Free energy of an eight-vertex model on the square lattice

Each edge of the infinite square lattice is empty (0) or carries a bond (1). A vertex has Boltzmann weight 2 with no bond or two bonds at a right angle; 3 with two bonds in line or four bonds; and is otherwise forbidden. Bound κ = lim Z^(1/N), where Z sums these weights on a rectangle of N vertices, with the outgoing edges free. The free energy per vertex is −kT ln κ.

Bounds are rounded outwards (lower ones down, upper ones up), and the gaps between them come from the printed numbers.

Let λₙ and μₙ be the growth factors of Z per row on an open strip and on a cylinder, with rows of n vertices. Building Z column by column instead uses a matrix S that is symmetric, because the weights are mirror symmetric. Rayleigh's principle for S, with half of a strip as trial vector, gives κ^(n−m) ≥ λₙ/λₘ for even m < n, and tr Sⁿ gives κⁿ ≤ μₙ for even n (Calkin–Wilf).

Each growth factor is the top eigenvalue of a transfer matrix T, in which a row stands for the n edges that lead to the next. Rows equivalent under spatial symmetry form one class. Entry (i, j) sums the weights of all rows of class j that can follow one of class i. Rows that are forbidden, or that nothing can follow, are left out.

With no vertices a row is one free edge, so λ₀ = 2.
Strip of 1, on 0, 1: T = [5 4; 4 6], so λ₁ = (11 + √65)/2 ≈ 9.5311.
Strip of 2, on 00, 01, 11: T = [13 20 8; 10 23 12; 8 24 18] has the characteristic factor x³ − 54x² + 395x − 406, so λ₂ ≈ 45.518.
Cylinder of 2, joined both ways round, on 00, 01, 11: T = [13 0 8; 0 23 0; 8 0 18] has the characteristic factor x² − 31x + 170, so μ₂ = (31 + √281)/2 ≈ 23.882.
Strip of 3, on 000, 001, 010, 011, 101, 111: T = [35 52 24 40 20 16; 26 59 20 46 30 24; 24 40 39 60 16 24; 20 46 30 69 24 36; 20 60 16 48 45 36; 16 48 24 72 36 54] maps (7, 8, 8, 9, 9, 10) to (1553, 1738, 1724, 1945, 1945, 2200), so 1724/8 ≤ λ₃ ≤ 1553/7. Numerically, λ₃ ≈ 217.46.
Cylinder of 3, on 000, 001, 011, 111: T = [35 0 60 0; 0 79 0 24; 20 0 93 0; 0 72 0 54] has the characteristic factor x² − 133x + 2538, so μ₃ = (133 + √7537)/2 ≈ 109.91.
Strip of 4, on 0000, 0001, 0010, 0011, 0101, 0110, 0111, 1001, 1011, 1111: T = [97 140 120 104 96 52 80 52 80 32; 70 157 100 118 112 40 92 78 120 48; 60 100 157 118 118 72 120 40 92 48; 52 118 118 149 120 60 138 60 138 72; 48 112 118 120 149 60 138 60 138 72; 52 80 144 120 120 117 180 32 96 72; 40 92 120 138 138 90 207 48 144 108; 52 156 80 120 120 32 96 117 180 72; 40 120 92 138 138 48 144 90 207 108; 32 96 96 144 144 72 216 72 216 162] maps (24, 27, 27, 30, 30, 30, 34, 30, 34, 38) to (25124, 28091, 27851, 31410, 31152, 31086, 35142, 31410, 35142, 39756), so 27851/27 ≤ λ₄ ≤ 31410/30. Numerically, λ₄ ≈ 1039.0.
Cylinder of 4, on 0000, 0001, 0011, 0101, 0111, 1111: T = [97 0 208 96 0 32; 0 257 0 0 212 0; 52 0 269 120 0 72; 48 0 240 149 0 72; 0 212 0 0 351 0; 32 0 288 144 0 162] has the characteristic factor x⁴ − 677x³ + 87705x² − 3590263x + 45803906, so μ₄ ≈ 521.78.

Each eigenvalue lies between a Rayleigh quotient and the largest ratio (Tv)ᵢ/vᵢ of a positive vector (Collatz–Wielandt), and what follows uses those enclosures unrounded, or the exact values. The table takes the best m, and gives the least gap so far in ln κ over the estimated entropy, Δ ≈ 0.667 per vertex.
n | m | κ ≥ | κ ≤ | gap/Δ | time
1 | 0 | 4.7655 | – | – | <0.01 s
2 | 0 | 4.7706 | 4.8869 | 3.6% | <0.01 s
3 | 2 | 4.7774 | – | 3.4% | <0.01 s
4 | 2 | 4.7775 | 4.7794 | 0.060% | <0.01 s
5 | 4 | 4.7777 | – | 0.053% | <0.01 s
6 | 4 | 4.777796 | 4.777834 | 0.0012% | <0.01 s
7 | 6 | 4.777801 | – | 0.0010% | <0.01 s
8 | 6 | 4.77780178 | 4.77780273 | 3.0×10⁻⁵% | <0.01 s
9 | 8 | 4.77780194 | – | 2.5×10⁻⁵% | <0.01 s
10 | 8 | 4.777801949 | 4.777801975 | 8.2×10⁻⁷% | 0.01 s

The trial vector may also weight the states 0, 1 along each side of the strip: (8, 9) lifts √(λ₂/λ₀) from 4.770643 to 4.777767, and (8, 9) lifts √(λ₄/λ₂) from 4.77759751 to 4.77780123.

Altogether 1.5639805974 ≤ ln κ ≤ 1.5639806029. With all weights raised to the powers 1 ∓ 0.0002, μ₁₀ gives κ ≤ 4.776944471 and κ ≤ 4.778659644. As ln κ is convex in that power, chords to κ ≥ 4.777801949 bound its slope, the mean log weight per vertex: 0.897436 ≤ ⟨ln w⟩ ≤ 0.897503. So the entropy has 0.666477 ≤ ln κ − ⟨ln w⟩ ≤ 0.666545.